Ground-state bootstrap of a tetrahedron of double wells

On the whole of ℝ⁴, with ħ = 1, H = ½(p_x² + p_y² + p_z² + p_w²) + V and
  V = −0.5(x² + y² + z² + w²) + (x⁴ + y⁴ + z⁴ + w⁴) + 0.5[(x − w)² + (z − w)²] + 0.5[(x² − y²)² + (x² − z²)² + (y² − w²)² + (y² − z²)²].
Bound the ground energy E₀ on both sides.

Bounds, including derived ones, are rounded outwards (lower ones down, upper ones up). Widths and growth factors come from the printed numbers.

Expanded, V = 2x⁴ − x²y² − x²z² + 2.5y⁴ − y²z² − y²w² + 2z⁴ + 1.5w⁴ − xw − 0.5y² − zw + 0.5w². The ground state is invariant under y → −y, (x, z, w) → (−x, −z, −w) and (x, z) → (z, x). The partial derivatives of V are
  V_x = 8x³ − 2xy² − 2xz² − w
  V_y = −2x²y + 10y³ − 2yz² − 2yw² − y
  V_z = −2x²z − 2y²z + 8z³ − w
  V_w = −2y²w + 6w³ − x − z + w
Stationarity, ⟨[H, O]⟩ = 0, gives
  O = xp_x: ⟨p_x²⟩ = 8⟨x⁴⟩ − 2⟨x²y²⟩ − 2⟨x²z²⟩ − ⟨xw⟩
  O = yp_y: ⟨p_y²⟩ = −2⟨x²y²⟩ + 10⟨y⁴⟩ − 2⟨y²z²⟩ − 2⟨y²w²⟩ − ⟨y²⟩
  O = wp_w: ⟨p_w²⟩ = −2⟨y²w²⟩ + 6⟨w⁴⟩ − ⟨xw⟩ − ⟨zw⟩ + ⟨w²⟩
  O = xp_w − wp_x: −8⟨x³w⟩ + 2⟨xz²w⟩ + 6⟨xw³⟩ − ⟨x²⟩ − ⟨xz⟩ + ⟨xw⟩ + ⟨w²⟩ = 0
  O = zp_w − wp_z: 2⟨x²zw⟩ − 8⟨z³w⟩ + 6⟨zw³⟩ − ⟨xz⟩ − ⟨z²⟩ + ⟨zw⟩ + ⟨w²⟩ = 0
So E₀ = ⟨ε⟩, with ε = 6x⁴ − 3x²y² − 3x²z² + 7.5y⁴ − 3y²z² − 3y²w² + 6z⁴ + 4.5w⁴ − 2xw − y² − 2zw + w².

Every state has ⟨O†O⟩ ≥ 0, and the ground state also has ⟨O†[H, O]⟩ ≥ 0, as O cannot lower its energy. For O = ∂_x + W, with a polynomial W, these are ⟨P⟩ ≥ 0 and ⟨N⟩ ≥ 0, where
  P = xV_x + W² − W_x, N = ½V_xx − 2WV_x + 0.5|∇W|², and likewise in the other variables.

From below:
  O = ∂_x + 1.2x − 0.1z − 0.4w: P₁ = 8x⁴ − 2x²y² − 2x²z² + 1.44x² − 0.24xz − 1.96xw + 0.01z² + 0.08zw + 0.16w² − 1.2
  O = ∂_y + 1.1y: P₂ = −2x²y² + 10y⁴ − 2y²z² − 2y²w² + 0.21y² − 1.1
  O = ∂_z − 0.1x + 1.2z − 0.4w: P₃ = −2x²z² − 2y²z² + 8z⁴ + 0.01x² − 0.24xz + 0.08xw + 1.44z² − 1.96zw + 0.16w² − 1.2
  O = ∂_w − 0.4x − 0.4z + 1.5w: P₄ = −2y²w² + 6w⁴ + 0.16x² + 0.32xz − 2.2xw + 0.16z² − 2.2zw + 3.25w² − 1.5
  ε − 0.5P₁ − 0.5P₂ − 0.5P₃ − 0.5P₄ = 2x⁴ − x²y² − x²z² + 2.5y⁴ − y²z² − y²w² + 2z⁴ + 1.5w⁴ − 0.805x² + 0.08xz + 0.04xw − 1.105y² − 0.805z² + 0.04zw − 0.785w² + 2.5
This equals 1.64 + vᵀGv, where the positive pivots of G's Gaussian elimination show that it is a sum of squares:
  v = (w², zw, z², y², xw, xz, x², 1), G = [1.5, 0, −0.03, −0.5, 0, −0.04, −0.03, −0.3925; 0, 0.06, 0, 0, 0.04, 0.022, −0.02, 0.02; −0.03, 0, 2, −0.5, −0.022, 0, −0.53, −0.4025; −0.5, 0, −0.5, 2.5, 0, 0, −0.5, −0.5525; 0, 0.04, −0.022, 0, 0.06, 0.02, 0, 0.02; −0.04, 0.022, 0, 0, 0.02, 0.06, 0, 0.04; −0.03, −0.02, −0.53, −0.5, 0, 0, 2, −0.4025; −0.3925, 0.02, −0.4025, −0.5525, 0.02, 0.04, −0.4025, 0.86], pivots ≈ 1.5, 0.060, 2.0, 2.2, 0.033, 0.050, 1.7, 0.046
Hence E₀ ≥ 1.64.

From above:
  O = ∂_x + 3.8x: N₅ = −60.8x⁴ + 15.2x²y² + 15.2x²z² + 12x² + 7.6xw − y² − z² + 7.22
  O = ∂_y + 4.3y: N₆ = 17.2x²y² − 86y⁴ + 17.2y²z² + 17.2y²w² − x² + 23.6y² − z² − w² + 8.745
  O = ∂_z + 3.8z: N₇ = 15.2x²z² + 15.2y²z² − 60.8z⁴ − x² − y² + 12z² + 7.6zw + 7.22
  O = ∂_w + 3.3w: N₈ = 13.2y²w² − 39.6w⁴ + 6.6xw − y² + 6.6zw + 2.4w² + 5.945
  −ε − 0.13N₅ − 0.11N₆ − 0.13N₇ − 0.16N₈ = 1.904x⁴ − 0.868x²y² − 0.952x²z² + 1.96y⁴ − 0.868y²z² − 1.004y²w² + 1.904z⁴ + 1.836w⁴ − 1.32x² − 0.044xw − 1.176y² − 1.32z² − 0.044zw − 1.274w² − 3.79035
This equals −5.6 + vᵀGv:
  v = (w², zw, z², y², xw, x², 1), G = [1.836, 0, −0.02, −0.502, 0, −0.02, −0.637; 0, 0.04, 0, 0, 0, 0, −0.022; −0.02, 0, 1.904, −0.434, 0, −0.476, −0.66; −0.502, 0, −0.434, 1.96, 0, −0.434, −0.588; 0, 0, 0, 0, 0.04, 0, −0.022; −0.02, 0, −0.476, −0.434, 0, 1.904, −0.66; −0.637, −0.022, −0.66, −0.588, −0.022, −0.66, 1.80965], pivots ≈ 1.8, 0.040, 1.9, 1.7, 0.040, 1.6, 0.055
Hence E₀ ≤ 5.6.

Give weight 1 to x, y, z and w and weight 2 to each momentum. Both conditions, for all O up to a total weight, and stationarity, for products of two such O, form a semidefinite program in the moments. Its least and greatest ⟨H⟩ bound E₀, and its duals are checked exactly. The width between the bounds is relative to the zero-point energy, E₀ − min V ≈ 3.35.

constraints | free moments | lower | upper | width | seconds
⟨V⟩ with position moments only | 19 | −0.2501 | none | — | 0.06
weight 2, without ⟨O†[H, O]⟩ ≥ 0 | 18 | 1.74 | none | — | 0.08
weight 2 (19 operators) | 18 | 1.74 | 5.49 | 1.1 | 0.1
weight 3 (55 operators) | 56 | 3.085 | 3.31 | 0.067 | 0.6
weight 4 (140 operators) | 138 | 3.10433 | 3.1101 | 0.0017 | 5
weight 5 (316 operators) | 322 | 3.1045446 | 3.104578 | 1.0×10⁻⁵ | 100

Trial states give E₀ ≤ 3.140 (Hartree product) and E₀ ≤ 3.1045528 (15 oscillator states a variable). The bootstrap's upper bound passes the first at weight 4.

With constraints left out at weight 3, each bound's distance from the opposite end of the best interval, [3.1045446, 3.1045528], grows by the factor in brackets:

restriction | lower | upper
momenta appear in no product | 3.069 (×1.8) | 5.37 (×11)
⟨O†[H, O]⟩ ≥ 0 only to weight 2, stationarity kept | 1.74 (×70) | 5.49 (×12)
no O of weight 3 acts on x or z | 2.41 (×36) | 4.31 (×5.9)
no O of weight 3 acts on y | 2.61 (×25) | 3.76 (×3.2)
no O of weight 3 acts on w | 2.82 (×15) | 3.67 (×2.8)

The same constraints bound other means. The further columns are uncertified.

mean of | certified at weight 3 | a loose optimum at weight 2, without ⟨O†[H, O]⟩ ≥ 0 | Hartree product state
x² | [0.235, 0.267] | 0.4405 | 0.25
y² | [0.234, 0.280] | 0.47 | 0.25
w² | [0.236, 0.261] | 0.40 | 0.24
x²y² | [0.057, 0.096] | 0.21 | 0.063
zw | [0.021, 0.048] | 0.13 | 0 within 10⁻⁴
y²w² | [0.058, 0.089] | 0.19 | 0.061
x⁴ | [0.165, 0.189] | 0.1941 | 0.16
p_x² | [1.037, 1.121] | 0.62 | 1.05

The loose optimum has ⟨x⁴⟩/⟨x²⟩² = 1.00, as if |x| took a single value, while the true ratio is in [2.3, 3.5]. O = 0.95x + 0.95z + w − 0.15x³ + 0.02x²z − 0.04x²w + 0.02xz² − 0.15z³ − 0.04z²w has zero mean, ⟨O[H, O]⟩ ≤ 1.2229 and ⟨O²⟩ ≥ 0.6473, so E₁ − E₀ ≤ 1.890 (diagonalization gives 1.661). The harmonic approximation min V + ½Σω, with min V ≈ −0.25 and ω ≈ 1.41, 2.45, 2.45, 2.45, gives 4.13, which is provably too high.